Valence bonds for a Heisenberg magnet on a sawtooth ring of three triangles

Site i has spin sᵢ and spin vector Sᵢ (ħ = 1). Enclose the lowest level E₀ of total spin 0, for
  (a) H = S₁·S₂ + S₁·S₃ + S₁·S₅ + 3S₁·S₆ + 3S₂·S₃ + S₃·S₄ + S₃·S₅ + 3S₄·S₅ + S₅·S₆, with all spins 1/2
  (b) H = 4S₁·S₂ + S₁·S₃ + S₁·S₅ + 4S₁·S₆ + 4S₂·S₃ + 4S₃·S₄ + S₃·S₅ + 4S₄·S₅ + 4S₅·S₆, with all spins 1/2
  (c) H = 2S₁·S₂ + 5S₁·S₃ + 5S₁·S₅ + 2S₁·S₆ + 2S₂·S₃ + 2S₃·S₄ + 5S₃·S₅ + 2S₄·S₅ + 2S₅·S₆, with all spins 1/2
  (d) H = 3S₁·S₂ + 2S₁·S₃ + 2S₁·S₅ + 3S₁·S₆ + 3S₂·S₃ + 3S₃·S₄ + 2S₃·S₅ + 3S₄·S₅ + 3S₅·S₆, with all spins 1/2

(a) Let (i j) be the singlet ↑ᵢ↓ⱼ − ↓ᵢ↑ⱼ. A basis is a = (1 2)(3 4)(5 6), b = (1 6)(2 3)(4 5), c = (1 2)(3 6)(4 5), d = (1 4)(2 3)(5 6), e = (1 6)(2 5)(3 4). The operator Tᵢⱼ = ½ − 2Sᵢ·Sⱼ is 1 minus the swap, and crossed bonds reduce by (1 3)(2 4) = (1 2)(3 4) + (1 4)(2 3). It turns a, b, c, d, e into
  T₁₂: 2a, −c, 2c, −a, −a
  T₁₃: a + d, b + c, b + c, a + d, −a − b − c − d
  T₁₅: a + e, b + d, −a − b − d − e, b + d, a + e
  T₁₆: −e, 2b, −b, −b, 2e
  T₂₃: −d, 2b, −b, 2d, −b
  T₃₄: 2a, −e, −a, −a, 2e
  T₃₅: a + c, b + e, a + c, −a − b − c − e, b + e
  T₄₅: −c, 2b, 2c, −b, −b
  T₅₆: 2a, −d, −a, 2d, −a
Here H = 15/4 + K/2 with K = −T₁₂ − T₁₃ − T₁₅ − 3T₁₆ − 3T₂₃ − T₃₄ − T₃₅ − 3T₄₅ − T₅₆, and
  Ka = −9a + 2c + 2d + 2e
  Kb = −21b
  Kc = 2a + 6b − 10c + d + e
  Kd = 2a + 6b + c − 10d + e
  Ke = 2a + 6b + c + d − 10e

The characteristic polynomial is x⁵ + 60x⁴ + 1374x³ + 15032x² + 78177x + 152460 = (x + 5)(x + 11)²(x + 12)(x + 21). The lowest root is −21. Hence E₀ = −27/4 = −6.75. The best single pairing, (1 6)(2 3)(4 5), has −27/4, and is exact.

(b) Here H = 27/4 + K/2 with K = −4T₁₂ − T₁₃ − T₁₅ − 4T₁₆ − 4T₂₃ − 4T₃₄ − T₃₅ − 4T₄₅ − 4T₅₆, and
  Ka = −27a + 3c + 3d + 3e
  Kb = −27b + 3c + 3d + 3e
  Kc = 8a + 8b − 18c + d + e
  Kd = 8a + 8b + c − 18d + e
  Ke = 8a + 8b + c + d − 18e

The characteristic polynomial is x⁵ + 108x⁴ + 4470x³ + 88108x² + 818577x + 2807136 = (x + 19)²(x + 27)(x² + 43x + 288). The lowest root is −43/2 − √697/2 ≈ −34.7004. Hence E₀ = −4 − √697/4 ≈ −10.6002. The best single pairing, (1 6)(2 3)(4 5), has −9, so resonance supplies about 15% of E₀.

(c) Here H = 27/4 + K/2 with K = −2T₁₂ − 5T₁₃ − 5T₁₅ − 2T₁₆ − 2T₂₃ − 2T₃₄ − 5T₃₅ − 2T₄₅ − 2T₅₆, and
  Ka = −27a − 3c − 3d − 3e
  Kb = −27b − 3c − 3d − 3e
  Kc = 4a + 4b − 18c + 5d + 5e
  Kd = 4a + 4b + 5c − 18d + 5e
  Ke = 4a + 4b + 5c + 5d − 18e

The characteristic polynomial is x⁵ + 108x⁴ + 4614x³ + 97292x² + 1009953x + 4113504 = (x + 23)²(x + 27)(x² + 35x + 288). The factor x² + 35x + 288 first vanishes at −35/2 − √73/2 ≈ −21.77. The lowest root is −27. Hence E₀ = −27/4 = −6.75. The best single pairing, (1 6)(2 4)(3 5), has −21/4, so resonance supplies about 22% of E₀. An eigenvector is −a + b.

(d) Here H = 6 + K/2 with K = −3T₁₂ − 2T₁₃ − 2T₁₅ − 3T₁₆ − 3T₂₃ − 3T₃₄ − 2T₃₅ − 3T₄₅ − 3T₅₆, and
  Ka = −24a + c + d + e
  Kb = −24b + c + d + e
  Kc = 6a + 6b − 16c + 2d + 2e
  Kd = 6a + 6b + 2c − 16d + 2e
  Ke = 6a + 6b + 2c + 2d − 16e

The characteristic polynomial is x⁵ + 96x⁴ + 3600x³ + 65664x² + 579312x + 1959552 = (x + 18)²(x + 24)(x² + 36x + 252). The lowest root is −18 − 6√2 ≈ −26.4853. Hence E₀ = −3 − 3√2 ≈ −7.2426. The best single pairing, (1 6)(2 3)(4 5), has −27/4, so resonance supplies about 6.8% of E₀.